Five spins coupled to two boson modes

X and Z are Pauli matrices, a string is a product of them, and a₁ and a₂ annihilate bosons. Enclose the lowest eigenvalue E₀ of
  (a) H = −Z₁Z₂ + Z₁Z₃ − 4X₁ − X₂ − 3X₃ − 3X₄ − 2X₅ + a₁†a₁ + (a₁ + a₁†)(Z₁ + Z₂ + 2Z₃ + Z₅) + 4a₂†a₂ + (a₂ + a₂†)(Z₂ − Z₃ + Z₄ + 2Z₅)
  (b) H = −Z₁Z₂ − 2Z₁Z₃ − X₁ − X₂ − 2X₃ − X₄ − 4X₅ + a₁†a₁ + (a₁ + a₁†)(Z₁ + 2Z₂ + 2Z₃ + Z₅) + 2a₂†a₂ + (a₂ + a₂†)(Z₂ + Z₃ + 2Z₄ + 2Z₅)
  (c) H = Z₁Z₂ + Z₁Z₃ − 3X₁ − X₂ − X₃ − 4X₄ − 2X₅ + a₁†a₁ + (a₁ + a₁†)(Z₁ + 2Z₂ + Z₃ + Z₅) + 2a₂†a₂ + (a₂ + a₂†)(Z₂ − Z₃ − Z₄ + 2Z₅)

Bounds are rounded outwards (lower ones down, upper ones up). Percentages come from the rounded numbers as printed.

(a) A mode of frequency ω that couples to a spin operator Q has ωa†a + (a + a†)Q = ω(a + Q/ω)†(a + Q/ω) − Q²/ω. The first term is nonnegative, and is dropped. Here Q²/ω is
  (Z₁ + Z₂ + 2Z₃ + Z₅)²/1 = 7 + 2Z₁Z₂ + 4Z₁Z₃ + 2Z₁Z₅ + 4Z₂Z₃ + 2Z₂Z₅ + 4Z₃Z₅, for a₁
  (Z₂ − Z₃ + Z₄ + 2Z₅)²/4 = 7/4 − (1/2)Z₂Z₃ + (1/2)Z₂Z₄ + Z₂Z₅ − (1/2)Z₃Z₄ − Z₃Z₅ + Z₄Z₅, for a₂
so H ≥ −35/4 + K, with K = −3Z₁Z₂ − 3Z₁Z₃ − 4X₁ − X₂ − 3X₃ − 3X₄ − 2X₅ − 2Z₁Z₅ − (7/2)Z₂Z₃ − 3Z₂Z₅ − 3Z₃Z₅ − (1/2)Z₂Z₄ + (1/2)Z₃Z₄ − Z₄Z₅. On any set of mutually anticommuting strings P, Σ⟨P⟩² ≤ 1, because the operator Σ⟨P⟩P has the mean Σ⟨P⟩² and squares to that same number. These inequalities can be added with weights. The weighted sets
  4 × {Z₁Z₂, X₁}
  3 × {Z₁Z₃, X₁}
  1 × {Z₁Z₃, X₃}
  2 × {X₂, Z₂Z₃}
  2 × {X₃, Z₂Z₃}
  1 × {X₄, Z₂Z₄}
  1 × {X₄, Z₃Z₄}
  2 × {X₁, Z₁Z₅}
  1 × {X₅, Z₁Z₅}
  4 × {X₅, Z₂Z₅}
  4 × {X₃, Z₃Z₅}
  2 × {X₄, Z₄Z₅}
add up to 4⟨Z₁Z₂⟩² + 4⟨Z₁Z₃⟩² + 9⟨X₁⟩² + 2⟨X₂⟩² + 7⟨X₃⟩² + 4⟨X₄⟩² + 5⟨X₅⟩² + 3⟨Z₁Z₅⟩² + 4⟨Z₂Z₃⟩² + 4⟨Z₂Z₅⟩² + 4⟨Z₃Z₅⟩² + ⟨Z₂Z₄⟩² + ⟨Z₃Z₄⟩² + 2⟨Z₄Z₅⟩² ≤ 27. By Cauchy–Schwarz, with each squared coupling divided by its coefficient in that sum,
  ⟨K⟩² ≤ 27·(9/4 + 9/4 + 16/9 + 1/2 + 9/7 + 9/4 + 4/5 + 4/3 + (49/4)/4 + 9/4 + 9/4 + (1/4)/1 + (1/4)/1 + 1/2) = 317661/560,
so E₀ ≥ −32.5671.

For an upper bound, give the spins (⟨Z⟩, ⟨X⟩) = (0.96, 0.28), (1, 0), (0.96, 0.28), (0.28, 0.96), (0.96, 0.28), so that ⟨Q⟩ is 4.84 for a₁ and 2.24 for a₂. A coherent state with a = −⟨Q⟩/ω adds −⟨Q⟩²/ω, and ⟨H⟩ = −0.96 + 0.96·0.96 − 4·0.28 − 3·0.28 − 3·0.96 − 2·0.28 − 23.4256 − 0.25·5.0176 = −30.1184.

Hence −32.5671 ≤ E₀ ≤ −30.1184, a gap of 8.1% of the trial energy's depth below the mean over all spin states with no bosons (at 0).

(b) Here Q²/ω is
  (Z₁ + 2Z₂ + 2Z₃ + Z₅)²/1 = 10 + 4Z₁Z₂ + 4Z₁Z₃ + 2Z₁Z₅ + 8Z₂Z₃ + 4Z₂Z₅ + 4Z₃Z₅, for a₁
  (Z₂ + Z₃ + 2Z₄ + 2Z₅)²/2 = 5 + Z₂Z₃ + 2Z₂Z₄ + 2Z₂Z₅ + 2Z₃Z₄ + 2Z₃Z₅ + 4Z₄Z₅, for a₂
so H ≥ −15 + K, with K = −5Z₁Z₂ − 6Z₁Z₃ − X₁ − X₂ − 2X₃ − X₄ − 4X₅ − 2Z₁Z₅ − 9Z₂Z₃ − 6Z₂Z₅ − 6Z₃Z₅ − 2Z₂Z₄ − 2Z₃Z₄ − 4Z₄Z₅. The weighted sets
  5 × {Z₁Z₂, X₁}
  6 × {Z₁Z₃, X₃}
  5 × {X₂, Z₂Z₃}
  4 × {X₃, Z₂Z₃}
  2 × {X₄, Z₂Z₄}
  2 × {X₄, Z₃Z₄}
  2 × {X₅, Z₁Z₅}
  6 × {X₅, Z₂Z₅}
  6 × {X₅, Z₃Z₅}
  4 × {X₅, Z₄Z₅}
add up to 5⟨Z₁Z₂⟩² + 6⟨Z₁Z₃⟩² + 5⟨X₁⟩² + 5⟨X₂⟩² + 10⟨X₃⟩² + 4⟨X₄⟩² + 18⟨X₅⟩² + 2⟨Z₁Z₅⟩² + 9⟨Z₂Z₃⟩² + 6⟨Z₂Z₅⟩² + 6⟨Z₃Z₅⟩² + 2⟨Z₂Z₄⟩² + 2⟨Z₃Z₄⟩² + 4⟨Z₄Z₅⟩² ≤ 42. By Cauchy–Schwarz,
  ⟨K⟩² ≤ 42·(25/5 + 36/6 + 1/5 + 1/5 + 4/10 + 1/4 + 16/18 + 4/2 + 81/9 + 36/6 + 36/6 + 4/2 + 4/2 + 16/4) = 55363/30,
so E₀ ≥ −57.9586.

For an upper bound, give the spins (⟨Z⟩, ⟨X⟩) = (−1, 0), (−1, 0), (−1, 0), (−1, 0), (−0.96, 0.28), so that ⟨Q⟩ is −5.96 for a₁ and −5.92 for a₂. Then ⟨H⟩ = −(−1)·(−1) − 2·(−1)·(−1) − 4·0.28 − 35.5216 − 0.5·35.0464 = −57.1648.

Hence −57.9586 ≤ E₀ ≤ −57.1648, a gap of 1.4% of the trial energy's depth below the mean over all spin states with no bosons (at 0).

(c) Here Q²/ω is
  (Z₁ + 2Z₂ + Z₃ + Z₅)²/1 = 7 + 4Z₁Z₂ + 2Z₁Z₃ + 2Z₁Z₅ + 4Z₂Z₃ + 4Z₂Z₅ + 2Z₃Z₅, for a₁
  (Z₂ − Z₃ − Z₄ + 2Z₅)²/2 = 7/2 − Z₂Z₃ − Z₂Z₄ + 2Z₂Z₅ + Z₃Z₄ − 2Z₃Z₅ − 2Z₄Z₅, for a₂
so H ≥ −21/2 + K, with K = −3Z₁Z₂ − Z₁Z₃ − 3X₁ − X₂ − X₃ − 4X₄ − 2X₅ − 2Z₁Z₅ − 3Z₂Z₃ − 6Z₂Z₅ + Z₂Z₄ − Z₃Z₄ + 2Z₄Z₅. The weighted sets
  6 × {Z₁Z₂, X₁}
  2 × {Z₁Z₃, X₁}
  1 × {X₂, Z₂Z₃}
  5 × {X₃, Z₂Z₃}
  3 × {X₄, Z₂Z₄}
  3 × {X₄, Z₃Z₄}
  4 × {X₁, Z₁Z₅}
  3 × {X₂, Z₂Z₅}
  9 × {X₅, Z₂Z₅}
  5 × {X₄, Z₄Z₅}
add up to 6⟨Z₁Z₂⟩² + 2⟨Z₁Z₃⟩² + 12⟨X₁⟩² + 4⟨X₂⟩² + 5⟨X₃⟩² + 11⟨X₄⟩² + 9⟨X₅⟩² + 4⟨Z₁Z₅⟩² + 6⟨Z₂Z₃⟩² + 12⟨Z₂Z₅⟩² + 3⟨Z₂Z₄⟩² + 3⟨Z₃Z₄⟩² + 5⟨Z₄Z₅⟩² ≤ 41. By Cauchy–Schwarz,
  ⟨K⟩² ≤ 41·(9/6 + 1/2 + 9/12 + 1/4 + 1/5 + 16/11 + 4/9 + 4/4 + 9/6 + 36/12 + 1/3 + 1/3 + 4/5) = 97949/198,
so E₀ ≥ −32.7417.

For an upper bound, give the spins (⟨Z⟩, ⟨X⟩) = (0.96, 0.28), (1, 0), (0.96, 0.28), (−0.6, 0.8), (1, 0), so that ⟨Q⟩ is 4.92 for a₁ and 2.64 for a₂. Then ⟨H⟩ = 0.96 + 0.96·0.96 − 3·0.28 − 0.28 − 4·0.8 − 24.2064 − 0.5·6.9696 = −30.1296.

Hence −32.7417 ≤ E₀ ≤ −30.1296, a gap of 8.7% of the trial energy's depth below the mean over all spin states with no bosons (at 0).